The low levels of LiH₁₀¹²⁺ as a centred pentagonal antiprism

Nucleus 1 (charge 3) is at (0,0,0); nuclei 2–6 (charge 1) are at height z = 1.5, 1.275 from the z axis, at azimuths 0°, 72°, …, 288°; nuclei 7–11 (charge 1) are at height z = −1.5, 1.275 from the z axis, at azimuths 36°, 108°, …, 324°. They are held fixed. An electron in ℝ³, at distances r₁, …, r₁₁ from them, has H = −½Δ − 3/r₁ − 1/r₂ − … − 1/r₁₁ in atomic units. Which levels lie below −5.12, and in what order?

Bounds are rounded outwards (lower ones down, upper ones up). Gaps come from the printed bounds, as does the estimate's percentage error, which is rounded down.

The point group D₅d makes the sites within {2–11} equivalent. Its 8 symmetry sectors are named here by a function that belongs to each, about the centroid, (s) being the invariant one and φ the azimuth; (x,y), (xy), (xz) and (xyz) are 2-fold. The second level of (s) is called 2(s). One s orbital on each of the 11 sites spans 2×(s), (x,y), (z), (xy), (xz) and (xyz), and the 33 p orbitals span 2×(s), 4×(x,y), 3×(z), 3×(xy), 3×(xz), 3×(xyz), (sin 5φ) and (z sin 5φ).

Charge 3 alone has shells at −9/2, −9/8 and −1/2, and the others add −5.08 at its site. First-order perturbation theory within each shell is uncertified, and its states needn't resemble the true ones. Matched to each sector's levels by rank, it puts 1(s) near −9.579, 1(z) near −6.257, 1(x,y) near −5.707, 2(s) near −5.653 and 1(xz) near −3.816.

By Birman–Schwinger, the levels below −(3.2)²/2 are as many as the eigenvalues above 3.2 of Σ ZᵢPᵢₙ/n, where Zᵢ is site i's charge and Pᵢₙ projects on its shell n of Sturmians (hydrogen orbitals with exponent 3.2) in the inner product of −½Δ + 5.12. Past shell N, replacing 1/n by 0 can only lower that count, and by 1/(N+1) only raise it. The larger count is finite once 13/(N+1) < 3.2, from N = 4 on. Interval arithmetic gives these numbers of levels in each sector, and of states in all:
N | (s) | (x,y) | (z) | (xz) | others | states | time
2 | ≥0 | ≥0 | ≥0 | ≥0 | ≥0 | ≥0 | 5 ms
3 | ≥1 | ≥0 | ≥0 | ≥0 | ≥0 | ≥1 | 7 ms
4 | 1–4 | 0–2 | 0–3 | 0–1 | 0–2 | 1–17 | 20 ms
6 | 2–3 | 1 | 1 | 0–1 | 0 | 5–8 | 50 ms
8 | 2 | 1 | 1 | 1 | 0 | 7 | 0.1 s
So exactly 7 states, not counting spin, lie below −5.12.

Moving the exponent from 3.2 until a count changes encloses each level E.
level | N=4 (50 ms) | N=8 (0.2 s) | N=13 (1.7 s) | functions | last gap/(−E)
1(s) | [−12.6, −6.6] | [−9.92, −9.17] | [−9.67, −9.46] | 524 | 2%
2(s) | [−7.33, −4.07] | [−6.32, −6.04] | [−6.230, −6.166] | 524 | 1%
1(x,y) | [−6.71, −4.21] | [−6.017, −5.949] | [−6.0041, −5.9961] | 901 | 0.1%
1(z) | [−7.19, −4.64] | [−6.495, −6.447] | [−6.4827, −6.4747] | 519 | 0.1%
1(xz) | [−6.42, −3.39] | [−5.39, −5.23] | [−5.363, −5.347] | 901 | 0.3%
Of 9 pairs of levels in different sectors, these columns order 1, 9 and 9. N = 13 proves 1(s) < 1(z) < 2(s) < 1(x,y) < 1(xz).

The first excitation, to 1(z), costs between 2.97 and 3.20. The first-order estimate wrongly puts 1(x,y) below 2(s). The estimate −3.816 for 1(xz) is at least 28% too high.

With all lengths times 0.5, N = 13 gives 1(s) in [−14.653, −14.611], 1(z) in [−10.8029, −10.7966], 2(s) in [−9.215, −9.171], 1(x,y) in [−9.6314, −9.6267] and 1(xz) in [−7.8680, −7.8587]. So on the way 2(s) crosses 1(x,y).